TM gap above band 1 of a centred rectangular photonic crystal of round rods, with plane group cm

Light in the plane of an infinite crystal obeys −∇²E = (2πν)² εE, for the field perpendicular to the plane, where ν is 1 over the vacuum wavelength. The cell is spanned by perpendicular vectors of lengths 1 and 1.25, with the extra translation (1/2, 1/2). With centres in fractional coordinates, ε = 12 in a disc of radius 0.09 centred at (0, 0.4); ε = 12 in a disc of radius 0.19 centred at (0, 0.8); and ε = 1 elsewhere. Bound max ν₁(k) and min ν₂(k) over the Brillouin zone.

Bounds, including that on |k|, are rounded outwards (lower ones down, upper ones up). So are the percentages that bound gap/midgap, which come from the printed bounds on ν.

Wave vectors are listed in the reciprocal basis, so exp(2πi G·r) is periodic for integers G = (h, j) with h + j even, and |G|² = h² + 0.64j². The discs fill f = 2×π×0.09²/1.25 ≈ 0.04072 and 2×π×0.19²/1.25 ≈ 0.1815 of the cell. So ε has mean 3.444 and Fourier coefficients 11 × Σ f F S, where F = 2J₁(x)/x at x = 2π|G| × radius, and S is the mean of exp(−2πi G·r) over the centres. These are the first few, with each entry calculated from unrounded values:

G | G² | x | F | S | coefficient
(1, 1) | 1.64 | 0.72, 1.53 | 0.936, 0.735 | −0.809 − 0.588i, 0.309 + 0.951i | 0.114 + 1.149i
(0, 2) | 2.56 | 0.90, 1.91 | 0.901, 0.608 | 0.309 + 0.951i, −0.809 + 0.588i | −0.857 + 1.097i
(2, 0) | 4 | 1.13, 2.39 | 0.848, 0.438 | 1, 1 | 1.254
(2, 2) | 6.56 | 1.45, 3.06 | 0.760, 0.208 | 0.309 + 0.951i, −0.809 + 0.588i | −0.230 + 0.567i
(1, 3) | 6.76 | 1.47, 3.10 | 0.753, 0.193 | 0.309 − 0.951i, −0.809 − 0.588i | −0.207 − 0.547i
(3, 1) | 9.64 | 1.76, 3.71 | 0.661, 0.028 | −0.809 − 0.588i, 0.309 + 0.951i | −0.223 − 0.122i
(0, 4) | 10.24 | 1.81, 3.82 | 0.643, 0.002 | −0.809 + 0.588i, 0.309 − 0.951i | −0.231 + 0.165i

Write [g] for a function's matrix in the kept plane waves. Ritz's method, with [ε], gives upper bounds. By Cauchy–Schwarz, multiplication by a positive g is at least the operator that is [1/g]⁻¹ on those waves and 0 on the rest. Apply that to g = c − ε, with a constant c > 12. The omitted waves then decouple and see ε = c. So replacing [ε] by c − [1/g]⁻¹ gives lower bounds, so long as each omitted wave has |k + G|² ≥ cν².

For example, at k = (1/2, 1/2) keep the two waves with |k + G|² = 0.41, the next having 1.69. The better standing wave puts 0.2222 + 0.1050 of its square in the discs, so its Ritz value is ν² ≈ 0.41/(0.3272×12 + 0.6728×1), and ν₁ ≤ 0.299. For ν = 0.257, c ≈ 25.59, and the replacement's larger eigenvalue is c − 1/(0.3272×0.073584 + 0.6728×0.040667) ≈ 6.149, at most |k|²/ν² ≈ 6.208. So ν₁ ≥ 0.257 there.

Symmetry and time reversal leave 1/4 of the zone, a quadrilateral with corners Γ = (0, 0), (0, 1), (41/50, 0) and (9/50, 1). There |k| ≤ 0.820, so c = (least omitted |G| − 0.820)²/0.54², rounded down, serves up to ν = 0.54. Where a coarse search puts the edges:

waves | next G² | c | ν₁ at (0, 1) | ν₂ at (1/2, 1/2) | time
17 | 9.64 | 17.9 | [0.299, 0.316] | [0.345, 0.400] | 6 ms
41 | 23.04 | 54.3 | [0.3125, 0.3150] | [0.3868, 0.3932] | 10 ms
131 | 66.56 | 184 | [0.31444, 0.31479] | [0.39141, 0.39239] | 63 ms
349 | 179.84 | 543 | [0.314693, 0.314763] | [0.39207, 0.39227] | 0.8 s

With 349 waves, the symmetry points and corners have:

k | vacuum ν² | ν₁ | ν₂
Γ | 0, 41/25 (×4) | [0.000, 0.001] | [0.507, 0.508]
(1/2, 1/2) | 0.41 (×2) | [0.275, 0.276] | [0.392, 0.393]
(0, 1) | 16/25 (×2) | [0.314, 0.315] | [0.462, 0.463]
(41/50, 0) | 0.67 (×3) | [0.312, 0.313] | [0.452, 0.453]

The quadratic form is convex in k. So on a triangle, the top Ritz value in the centre's lowest state is greatest at a corner, and bounds ν₁ from above. Five triangles give ν₁ ≤ 0.3719:

corners | its ν there
Γ, (0, 1), (9/50, 1) | 0.1529, 0.3642, 0.3719
Γ, (41/100, 0), (1/2, 1/2) | 0.0489, 0.2116, 0.3259
Γ, (1/2, 1/2), (9/100, 1/2) | 0.0489, 0.3259, 0.2117
(9/100, 1/2), (1/2, 1/2), (9/50, 1) | 0.2411, 0.2902, 0.3511
(41/100, 0), (41/50, 0), (1/2, 1/2) | 0.2408, 0.3505, 0.2907

For ν₂, take the lower-bound form, replace it by its tangent in k at the centre, and add a large penalty, of rank one, on its own lowest state there. The least eigenvalue is then at most ν₂², and concave in k, so it's least at a corner. Five triangles give ν₂ ≥ 0.3401:

corners | its ν there
Γ, (0, 1), (9/50, 1) | 0.4173, 0.4221, 0.4086
Γ, (1/4, 1/4), (9/100, 1/2) | 0.4971, 0.4572, 0.4571
Γ, (41/50, 0), (1/2, 1/2) | 0.4501, 0.3726, 0.3401
(9/100, 1/2), (1/2, 1/2), (9/50, 1) | 0.4429, 0.3507, 0.4189
(1/4, 1/4), (1/2, 1/2), (9/100, 1/2) | 0.4557, 0.3484, 0.4571

Now bisect the worst cell repeatedly, each half keeping its parent's bound if that is better.

triangles | max ν₁ ≤ | min ν₂ ≥ | gap/midgap ≥ | time
2 + 2 | 0.3977 | 0.3169 | not proved | 0.6 s
5 + 5 | 0.3719 | 0.3401 | not proved | 1.7 s
20 + 20 | 0.3245 | 0.3825 | 16.4% | 6.3 s
80 + 80 | 0.3148 | 0.3920 | 21.8% | 32 s
240 + 80 | 0.3148 | 0.3920 | 21.8% | 45 s

So 0.3148 < ν < 0.3920 has no TM mode. Conversely ν₁ ≥ 0.314693 at (0, 1) and ν₂ ≤ 0.39227 at (1/2, 1/2), which encloses both edges and limits the ratio to 22.0%. Before rounding, the cutoff's uncertainty in those two levels makes up nearly all of the enclosures' combined width. Those two Ritz states hold 95% and 74% of their electric energy where ε = 12.

TE modes fill this gap: band 1 runs from 0 at Γ to above 0.529 at (0, 1).

With 143 waves and other sizes:

radius | max ν₁ | min ν₂
0.075, 0.175 | [0.328, 0.330] | [0.429, 0.431]
0.085, 0.185 | [0.318, 0.320] | [0.403, 0.405]
0.095, 0.195 | [0.310, 0.311] | [0.379, 0.381]
0.105, 0.205 | [0.302, 0.303] | [0.358, 0.360]

Raising ε anywhere lowers every frequency, so 0.33 < ν < 0.358 stays free of TM modes even if each radius errs independently by up to 0.015.